Slowest relaxation of a stirred mixture of 4 species

N particles react by
2A ⇌ A + B, k = 6 forward, 9 back
A + D ⇌ B + C, k = 6 forward, 3 back
B + C ⇌ B + D, k = 2 forward, 6 back
2C ⇌ C + D, k = 2 forward, 6 back
at rates k·nn′/N, or k·n(n − 1)/N for like reactants. Bound the master equation's least nonzero decay rate Δ, over all compositions, as N → ∞.

All bounds are rounded outwards (lower ones down, upper ones up). The percentage width comes from the printed bounds.

Write dp/dt = −Hp/N. Detailed balance holds at A:B:C:D = 3:2:3:1, so H is similar to a sum of positive terms hᵢⱼ, one for each pair of particles. It conserves n(C) + n(D). Two particles: H = [[12,−9], [−12,9]] on AA,AB; H = [[6,−3,0], [−6,5,−6], [0,−2,6]] on AD,BC,BD; H = [[4,−6], [−4,6]] on CC,CD; and H = 0 on any other pair. So a pair term has norm 21.

Upper bounds. The fractions obey a′ = −6a² + 9ab − 6ad + 3bc, b′ = 6a² − 9ab + 6ad − 3bc, c′ = 6ad − 5bc + 6bd − 2c² + 6cd, d′ = −6ad + 5bc − 6bd + 2c² − 6cd. Near an equilibrium, linear observables are eigenfunctions up to an error of order 1/√N, so each nonzero eigenvalue x of the linearized dynamics is at least Δ. Among the species present, its matrix is minus the Jacobian. For absent species it is instead minus the rate matrix of one such particle in that background, which counts as lost when a reaction leaves two of them. A search for equilibria with low x gave these examples. By composition A:B:C:D,
0:1:0:0 has [[9,0,0,0], [0,0,0,0], [0,0,5,−6], [0,0,−2,6]], x(x − 2)(x − 9)² = 0, so Δ ≤ 2.
0:0:0:1 has [[6,0,0,0], [0,6,0,0], [0,0,6,0], [0,0,0,0]], x(x − 6)³ = 0, so Δ ≤ 6.
0:0:3:1 has [[6,−9,0,0], [−6,9,0,0], [0,0,6,−18], [0,0,−6,18]]/4, x²(4x − 15)(x − 6) = 0, so Δ ≤ 15/4.
3:2:18:6 has [[54,−81,−6,18], [−54,81,6,−18], [−36,54,46,−138], [36,−54,−46,138]]/29, x²(841x² − 9251x + 22680) = 0, so Δ ≤ 3.689.
3:2:3:1 has [[24,−36,−6,18], [−24,36,6,−18], [−6,9,16,−48], [6,−9,−16,48]]/9, x²(27x² − 372x + 1160) = 0, so Δ ≤ (62 − 2√91)/9 ≤ 4.770.
3:2:6:2 has [[30,−45,−6,18], [−30,45,6,−18], [−12,18,22,−66], [12,−18,−22,66]]/13, x²(169x² − 2119x + 5880) = 0, so Δ ≤ 4.146.

Lower bounds. H² sums products of pair terms that coincide (≥ 0), share one particle (T) or are disjoint (R ≥ 0). If T + tR ≥ κH for n particles and some fixed t, averaging over the n-subsets of N particles gives T + tR(n − 3)/(N − 3) ≥ κH(N − 2)/(n − 2). For large N the left side is at most H², so Δ ≥ κ/(n − 2). For n = 3, κ is the least generalized eigenvalue away from the zero mode. On the classes of connected states on which H acts:
AAA,AAB,ABB: H = [[36,−18,0], [−36,30,−18], [0,−12,18]], T = [[1188,−810,324], [−1620,1134,−486], [432,−324,162]], κ² − 42κ + 81 = 0, κ = 21 − 6√10
AAC,AAD,ABC,ABD,BBC,BBD: H = [[12,0,−9,0,0,0], [0,24,−3,−9,0,0], [−12,−12,14,−6,0,0], [0,−12,−2,21,−6,0], [0,0,0,−6,10,−12], [0,0,0,0,−4,12]], T = [[0,108,−45,54,0,0], [36,360,−63,−216,54,0], [−60,−252,108,−36,36,0], [24,−288,−12,306,−120,36], [0,72,12,−120,74,−132], [0,0,0,12,−44,96]], 7κ⁵ − 191κ⁴ + 543κ³ + 14985κ² − 69660κ − 118584 = 0, κ = −8.298
ACC,ACD,ADD,BCC,BCD,BDD: H = [[4,−6,0,0,0,0], [−4,12,0,−6,0,0], [0,0,12,0,−3,0], [0,−6,0,14,−12,0], [0,0,−12,−8,17,−12], [0,0,0,0,−2,12]], T = [[0,−36,0,36,0,0], [−24,90,0,−90,54,0], [0,0,72,24,−54,0], [24,−90,144,178,−246,144], [0,36,−216,−164,282,−216], [0,0,0,16,−36,72]], (κ − 6)(κ⁴ − 20κ³ − 6κ² + 756κ − 216) = 0, κ = −5.679
CCC,CCD,CDD: H = [[12,−12,0], [−12,16,−12], [0,−4,12]], T = [[168,−216,144], [−216,288,−216], [48,−72,72]], (κ − 2)(κ − 18) = 0, κ = 2
That proves nothing.
For n = 4, t = 1, κ is the least generalized eigenvalue away from the zero mode. On the classes of connected states on which H acts:
AAAA,AAAB,AABB,ABBB: H = [[72,−27,0,0], [−72,63,−36,0], [0,−36,48,−27], [0,0,−12,27]], T + R = [[5616,−3078,972,0], [−8208,5886,−3240,972], [2592,−3240,2916,−1458], [0,432,−648,486]], (κ − 42)(κ² − 105κ + 486) = 0, κ = 4.853
the 8 states connected to AAAC: κ = −5.262
the 9 states connected to AACC: κ = −4.859
the 8 states connected to ACCC: κ = −2.505
CCCC,CCCD,CCDD,CDDD: H = [[24,−18,0,0], [−24,30,−24,0], [0,−12,28,−18], [0,0,−4,18]], T + R = [[768,−792,432,0], [−1056,1320,−1152,432], [288,−576,864,−648], [0,48,−144,216]], (κ − 20)(κ² − 50κ + 216) = 0, κ = 25 − √409
That proves nothing.

Lower bounds on Δ as n grows. Knabe's version uses only the n-particle gap ε and the pair term's norm, and the other columns are κ/(n − 2):
n | largest matrix | gap ε of H ≥ | Knabe (ε − 21)/(n − 2) | t = 0 | t = 1 | t = 100 | seconds
3 | 6 | 3.038 | none | fails (≈ −8.3) | fails (≈ −8.3) | fails (≈ −8.3) | 0.02
4 | 9 | 5.167 | none | fails (≈ −3.9) | fails (≈ −2.6) | fails (≈ −1.4) | 0.02
5 | 12 | 7.047 | none | fails (≈ −1.8) | fails (≈ −0.92) | 1.09 | 0.03
7 | 20 | 10.93 | none | fails (≈ −0.39) | 0.408 | 1.88 | 0.07
10 | 36 | 16.96 | none | 0.305 | 1.10 | 1.976 | 0.1
15 | 72 | 27.04 | 0.464 | 0.753 | 1.49 | 1.988 | 0.3
25 | 182 | 47.08 | 1.13 | 1.08 | 1.72 | 1.9939 | 2

So 1.9939 ≤ Δ ≤ 2, a width of 0.31% of the upper bound. A worst state (uncertified) at n = 25, t = 100 has mean composition ≈0:96:2:2%, against 0:100:0:0% for the best equilibrium above.